Bounds on the spin states of ions of spin 1/2 and 1 joined by a ligand at 150°

The cluster has five orbitals and seven electrons, with model parameters in eV:
- ion A: orbital d₁ at ε = −1; U = 4
- ligand L: orbitals x and y at ε = −6; U = 3, J = 0.6
- ion B: orbitals d₁ and d₂ at ε = −3.4; U = 4, J = 0.8
Each atom has Σ εᵢnᵢ + U Σ nᵢ↑nᵢ↓, plus Kanamori's (U − 5J/2)nᵢnⱼ − 2J Sᵢ·Sⱼ + J(c†ᵢ↑c†ᵢ↓cⱼ↓cⱼ↑ + h.c.) for each pair of its orbitals. The hopping −t Σσ (c†ᵢσ cⱼσ + h.c.) has t = 0.97 for A(d₁)–L(x); t = −0.97 for B(d₁)–L(x); t = 0.26 for A(d₁)–L(y) and B(d₁)–L(y).

E(S) is this finite model's lowest energy with total spin S, measured from −18.2 eV, the rounded minimum without hopping. Which spin is lowest, and how much of the Hilbert space does a proof need?

Bounds are rounded outwards (lower ones down, upper ones up, after a tiny safety margin that can shift even round values). Unless stated otherwise, differences and percentages come from the printed numbers.

Write n(s) for an atom with n electrons and spin s. The atomic multiplets used below are
- A: 0(0) at 0; 1(1/2) at −1; 2(0) at 2
- L: 2(1) at −10.8; 2(0) at −9.6 and −8.4; 3(1/2) at −12; 4(0) at −12
- B: 1(1/2) at −3.4; 2(1) at −5.2; 2(0) at −3.6; 3(1/2) at −2.2

Sort the states of spin S into classes by the multiplet on each atom. If a state's parts have lengths xₖ, then ⟨H⟩ ≥ Σ fₖxₖ² − 2Σ τₖₗxₖxₗ, where fₖ is class k's atomic energy and τₖₗ, for l < k, is the norm of the hopping between two classes. So this comparison matrix's lowest eigenvalue bounds E(S) from below. H also conserves the parity of the electron count in each of {A(d₁), L(x), L(y), B(d₁)} and B(d₂), so each parity sector can have its own matrix, and E(S) is at least the least of their bounds. Numerically a lowest state lies in (even, odd) for S = 1/2 and 3/2. There the matrix has 10 classes for S = 1/2 and four classes for S = 3/2.

class | A L B | f | τ to earlier rows, S = 1/2 | τ to earlier rows, S = 3/2 | x² at the bound, S = 1/2 | true weight
1 | 1(1/2) 4(0) 2(1) | 0 | – | – | 0.711 | 0.811
2 | 1(1/2) 4(0) 2(0) | 1.6 | – | no such state | 0.034 | 0.0005
3 | 1(1/2) 3(1/2) 3(1/2) | 3 | 1.00 to 1, 1.00 to 2 | 1.00 to 1 | 0.136 | 0.088
4 | 2(0) 3(1/2) 2(1) | 3 | 1.00 to 1 | 1.00 to 1 | 0.083 | 0.085
5 | 0(0) 4(0) 3(1/2) | 4 | 1.42 to 3 | no such state | 0.012 | 0.006
6 | 2(0) 3(1/2) 2(0) | 4.6 | 1.00 to 2 | no such state | 0.005 | 0.0005
7 | 2(0) 4(0) 1(1/2) | 4.8 | 1.23 to 4, 0.710 to 6 | no such state | 0.005 | 0.004
8 | 2(0) 2(1) 3(1/2) | 7.2 | 1.00 to 3, 0.502 to 4, 0.870 to 6 | 1.00 to 3, 1.00 to 4 | 0.005 | 0.0003
9 | 2(0) 2(0) 3(1/2) | 8.4 | 1.00 to 3, 0.870 to 4, 0.502 to 6 | no such state | 0.005 | 0.003
10 | 2(0) 2(0) 3(1/2) | 9.6 | 1.00 to 3, 0.870 to 4, 0.502 to 6 | no such state | 0.004 | 0.002

With their entries unrounded, the matrices' lowest eigenvalues are at least −0.782 and −0.604. Next, keep all states below a cut in f. Alone they give an upper bound. Keeping their coupling to the rest, whose own block is replaced by floors from its comparison matrix, gives a lower bound. For S = 1/2 the cuts keep 1, 3, 22 and 35 of 40 states. The last row is a verified diagonalization, and the others took 0.1 s in all.

method | E(1/2) | E(3/2)
classes by charge alone | ≥ −1.015 | ≥ −0.612
classes by multiplet | ≥ −0.890 | ≥ −0.612
classes by multiplet and parity | ≥ −0.782 | ≥ −0.604
cut at 1 eV | [−0.782, 0.001] | [−0.604, 0.001]
cut at 3 eV | [−0.782, 0.001] | [−0.604, 0.001]
cut at 6 eV | [−0.652, −0.600] | [−0.576, −0.565]
cut at 10 eV | [−0.652, −0.651] | [−0.576, −0.575]
all states | [−0.6519, −0.6518] | [−0.5753, −0.5752]

For S = 1/2 the multiplet bound in the sector shown misses the last row's upper end by 0.1302 eV, or 20% of |E(1/2)|, which measures the gain from hopping. Making the true state's couplings between classes all negative accounts for 0.1% of the unrounded slack; that part is interference around loops of classes. The ground state is a doublet, and the quartet is 76.5 to 76.7 meV higher. Given its upper bound, the rows down to classes by charge alone already exclude the other spin shown.

With every hopping scaled, the bound by multiplet and parity and a numerical eigenvector give these brackets.

factor | E(1/2) | E(3/2) | width/|E(1/2)|
0.25 | [−0.04255, −0.04193] | [−0.04169, −0.04150] | 1.5%
0.5 | [−0.1764, −0.1667] | [−0.1630, −0.1604] | 5.8%
1.5 | [−1.841, −1.413] | [−1.230, −1.138] | 30%
2 | [−3.169, −2.385] | [−1.972, −1.783] | 33%